11 repelling beads joined by 10 springs into a star with arms of 1, 1, 1, 1, 3 and 3 springs

Classical beads a to k move in a plane. Each of the springs ab, bc, cd, de, df, dg, dh, di, ij, jk has the energy r²/2, and each of the 55 pairs of beads adds −ln r, r being their distance. Springs can cross. Enclose the lowest energy E₀.

Bounds are rounded outwards (lower ones down, upper ones up), the best c down, and energies in other dimensions up. Unless stated otherwise, gaps come from the printed bounds.

For any w > 0, −ln r ≥ m(w) − wr²/2 with m = (1 + ln w)/2, and equality at w = 1/r². Giving each pair a weight w leaves Σ m(w) plus a quadratic form in the positions, with the matrix Ω = L − L(w), where L is the springs' graph Laplacian and L(w) that of the weights. So Ω ⪰ 0 proves E₀ ≥ Σ m(w).

Equal weights. The degrees are 1, 2, 2, 6, 1, 1, 1, 1, 2, 2, 1, and det(λ − L) = λ(λ − 1)³(λ³ − 5λ² + 6λ − 1)(λ⁴ − 12λ³ + 41λ² − 45λ + 11). Its lowest nonzero root, 0.1981, must cover the eigenvalue 11w of L(w), so w = 0.018 (rounded down) and E₀ ≥ −82.98.

Paths. There are 10, 19, 12, 11, 2, 1 pairs at graph distances D = 1, 2, 3, 4, 5, 6. Try w = c/D². By Cauchy–Schwarz a pair's r² is at most D times the sum of r² along a shortest path, so it loads each spring there by c/D, shared equally among such paths. The loads, divided by c, are
cd di: 1 + 6/2 + 7/3 + 7/4 + 2/5 + 1/6 = 8.65
bc ij: 1 + 2/2 + 6/3 + 6/4 + 2/5 + 1/6 = 6.0667
de df dg dh: 1 + 5/2 + 2/3 + 2/4 = 4.6667
ab jk: 1 + 1/2 + 1/3 + 5/4 + 1/5 + 1/6 = 3.45
Loads up to 1 keep Ω ⪰ 0, so c ≈ 0.1156. The unrounded c gives m ≈ −0.5788, −1.2719, −1.6774, −1.9651, −2.1882, −2.3705 and E₀ ≥ −78.45. Testing Ω directly allows c = 0.1699, for −67.86.

Free weights. E is convex in the Gram matrix of the beads, so its minimum in 10 dimensions is easy to find, and its unrounded distances give the best w, here rounded down.
pairs | D | r | w | m | r in 2D
ab jk | 1 | 1.685 | 0.352 | −0.0221 | 1.69
bc ij | 1 | 2.530 | 0.156 | −0.4289 | 2.54
cd di | 1 | 3.441 | 0.0844 | −0.7361 | 3.52
de df dg dh | 1 | 1.791 | 0.311 | −0.0840 | 1.70
ac ik | 2 | 4.215 | 0.0562 | −0.9394 | 4.23
bd dj | 2 | 5.972 | 0.028 | −1.2878 | 6.07
ce cf cg ch ei fi gi hi | 2 | 3.895 | 0.0659 | −0.8598 | 3.02–4.63
ci | 2 | 6.853 | 0.0212 | −1.4269 | 7.05
ef eg eh fg fh gh | 2 | 2.908 | 0.118 | −0.5685 | 1.75–3.40
ad dk | 3 | 7.656 | 0.017 | −1.5373 | 7.75
be bf bg bh ej fj gj hj | 3 | 6.251 | 0.0255 | −1.3345 | 5.39–7.09
bi cj | 3 | 9.377 | 0.0113 | −1.7415 | 9.59
ae af ag ah ek fk gk hk | 4 | 7.880 | 0.0161 | −1.5645 | 7.03–8.75
ai ck | 4 | 11.059 | 0.00817 | −1.9036 | 11.28
bj | 4 | 11.896 | 0.00706 | −1.9767 | 12.14
aj bk | 5 | 13.575 | 0.00542 | −2.1088 | 13.82
ak | 6 | 15.254 | 0.00429 | −2.2257 | 15.51
Ω has the diagonal 0.493, 1.338, 1.399, 4.497, 0.12, 0.12, 0.12, 0.12, 1.399, 1.338, 0.493, and exact elimination finds only the positive pivots 0.493, 0.486, 0.172, 0.405, 0.003, 0.003, 0.002, 0.002, 0.195, 0.01. So E₀ ≥ −60.86. Weights of 14 digits (0.01 s) give −60.81, and with the best of 150 descents in 2D,
−60.81 ≤ E₀ ≤ −59.76.

Relative to the spring energy, which the virial theorem fixes at 27.5, the gap is 84% with equal weights, 68% with paths, 29% with the best c and 3.8% with free weights. The relaxed optimum spans 5 dimensions (numerically), with Σx² = 211, 4.23, 4.23, 4.23, 1.35 along its principal axes. The trial has Σx² = 222, 8.47. Of the gap, from unrounded values, 0.1% is the quadratic form Ω, and the tangents lose 99.9%, led by the rows of ef (41.2%), ce (33.8%) and be (14.2%). The best energies found in 1D (−44.61) and in 3D (−60.63) obey the same bound.